The π–π dispersion coefficient between 1,2-dichlorobenzene and cyclopropenethione

1,2-Dichlorobenzene, C₆H₄Cl₂, has the SMILES Clc1ccccc1Cl, whose order numbers its heavy atoms. It is held planar, with these (y, z) in Å and their images under y → −y: Cl1 (−1.58, 2.59), C2 (−0.70, 1.12), C3 (−1.39, −0.09), C4 (−0.70, −1.30). Hydrogens lie on the outer bisectors, with C–H = 1.09 Å. It is described by 10 π electrons (64 more are frozen) in 8 orbitals: π₁² π₂² π₃² π₄² π₅² of Hartree–Fock (RHF) in cc-pVDZ, and the 3 virtual π combinations closest to the STO-3G space.

Cyclopropenethione, C₃H₂S, is the planar ring C(S)–CH–CH, numbered 1 to 3 in that order, with S4 on C1. The ring atoms lie on a circle in the yz plane, with z pointing from its centre to C1 and numbers increasing from +z towards +y, and outside bonds are radial. Its bonds, and their symmetric copies, are C1–C2 = 1.43, C2–C3 = 1.34, C1–S4 = 1.62 and C–H = 1.09 Å. It is described by 4 π electrons (32 more are frozen) in 4 orbitals: π₁² π₂² of Hartree–Fock (RHF) in cc-pVDZ, and the 2 virtual π combinations closest to the STO-3G space.

Each is in the lowest totally symmetric singlet state of its Coulomb Hamiltonian, whose rounded integrals define a finite-basis problem. Let s and ω be the squared transition dipoles along an axis i and the excitation energies of 1,2-dichlorobenzene, s′ and ω′ those of cyclopropenethione along j, and X_ij = Σss′/(ω + ω′). Bound the dispersion energy −C₆/R⁶ in atomic units from moments of the two spectra. Bounds are rounded outwards. Widths are taken from the printed bounds; other table entries, intermediate steps and diagnostics use unrounded values.

As exceptions, the intervals for C₆, the geometric mean and Tang's rule come from other printed intervals. So does any percentage after “at least”, which is rounded down.

In each energy, 1/(ω + ω′) has derivatives of alternating sign. So Gauss's rule from k Lanczos steps (a₁ is the mean ω, b₁ its spread) bounds X from below, and Radau's, with one more line at the gap Δ, from above. The ground states and gaps come from untimed diagonalizations, and are then verified. Each row gives a spectrum's main excitation, its moments, and both rules as strengths at energies (π orbitals give no dipole along x):
spectrum | largest part | Δ | Σs | a₁ | b₁ | Radau, k = 1 | a₂ | Gauss, k = 2
1,2-dichlorobenzene, z | 47% π₄ → π₆ | 0.237 | 5.529 | 0.4191 | 0.0663 | 0.647 at 0.2370, 4.883 at 0.4432 | 0.9141 | 5.435 at 0.4104, 0.094 at 0.9229
1,2-dichlorobenzene, y | 49% π₅ → π₆ | 0.367 | 4.757 | 0.4296 | 0.0728 | 2.735 at 0.3670, 2.021 at 0.5142 | 0.8515 | 4.627 at 0.4174, 0.130 at 0.8637
cyclopropenethione, z | 89% π₂ → π₄ | 0.319 | 4.864 | 0.3377 | 0.0887 | 4.658 at 0.3190, 0.206 at 0.7595 | 0.8340 | 4.722 at 0.3223, 0.142 at 0.8494
cyclopropenethione, y | 75% π₁ → π₃ | 0.290 | 1.870 | 0.5029 | 0.0952 | 0.312 at 0.2900, 1.558 at 0.5455 | 0.6544 | 1.517 at 0.4570, 0.353 at 0.7003

The gaps alone give X_zz ≤ 5.529×4.864/(0.237 + 0.319) ≈ 48.4, and the means give X_zz ≥ 5.529×4.864/(0.4191 + 0.3377) ≈ 35.5. The two-line Radau spectra give X_zz ≤ 0.647×4.658/0.5560 + 0.647×0.206/0.9965 + 4.883×4.658/0.7622 + 4.883×0.206/1.2027 ≈ 36.3, and the Gauss ones X_zz ≥ 5.435×4.722/0.7327 + 5.435×0.142/1.2598 + 0.094×4.722/1.2452 + 0.094×0.142/1.7723 ≈ 36.0. Averaged over orientations, C₆ = ⅔(X_zz + X_zy + X_yz + X_yy).
k | Lanczos ms | X_zz | X_zy | X_yz | X_yy | C₆ | width/middle
1 | 0.6 | [35.53, 36.23] | [11.21, 11.45] | [30.15, 30.71] | [9.53, 9.73] | [57.6, 58.8] | 2.1%
2 | 1 | [36.007, 36.029] | [11.356, 11.368] | [30.586, 30.606] | [9.6669, 9.6766] | [58.410, 58.454] | 0.075%
3 | 2 | [36.0196, 36.0210] | [11.3662, 11.3666] | [30.6003, 30.6020] | [9.67562, 9.67590] | [58.4411, 58.4437] | 0.0044%

From k = 2, taking only 1,2-dichlorobenzene to k = 3 closes 45% of the unrounded width, and taking only cyclopropenethione there closes 49%.

At a fixed orientation, the pair of axes along the separation (listed first) counts four times and each transverse pair once. For example:
axes of 1,2-dichlorobenzene | parallel axes of cyclopropenethione | C₆ | k = 3
x, y, z | x, y, z | X_yy + X_zz | [45.6952, 45.6969]
x, y, z | x, z, y | X_yz + X_zy | [41.9665, 41.9686]
x, y, z | z, x, y | X_zy | [11.3662, 11.3666]
x, y, z | y, x, z | X_zz | [36.0196, 36.0210]
z, x, y | x, y, z | X_yz | [30.6003, 30.6020]
z, x, y | x, z, y | X_yy | [9.67562, 9.67590]
z, x, y | z, x, y | X_yy + 4X_zz | [153.754, 153.760]

With up to 14 steps, the like pairs' coefficients are C in [83.949, 83.950] (1,2-dichlorobenzene) and C′ in [40.919, 40.920] (cyclopropenethione). Their geometric mean, [58.609, 58.611], is an upper bound by Cauchy–Schwarz, and is at least 0.28% too high. With the mean polarizabilities α in [16.406, 16.407] and α′ in [12.465, 12.466], Tang's rule 2CC′/(Cα′/α + C′α/α′) gives [58.400, 58.403], at least 0.065% too low.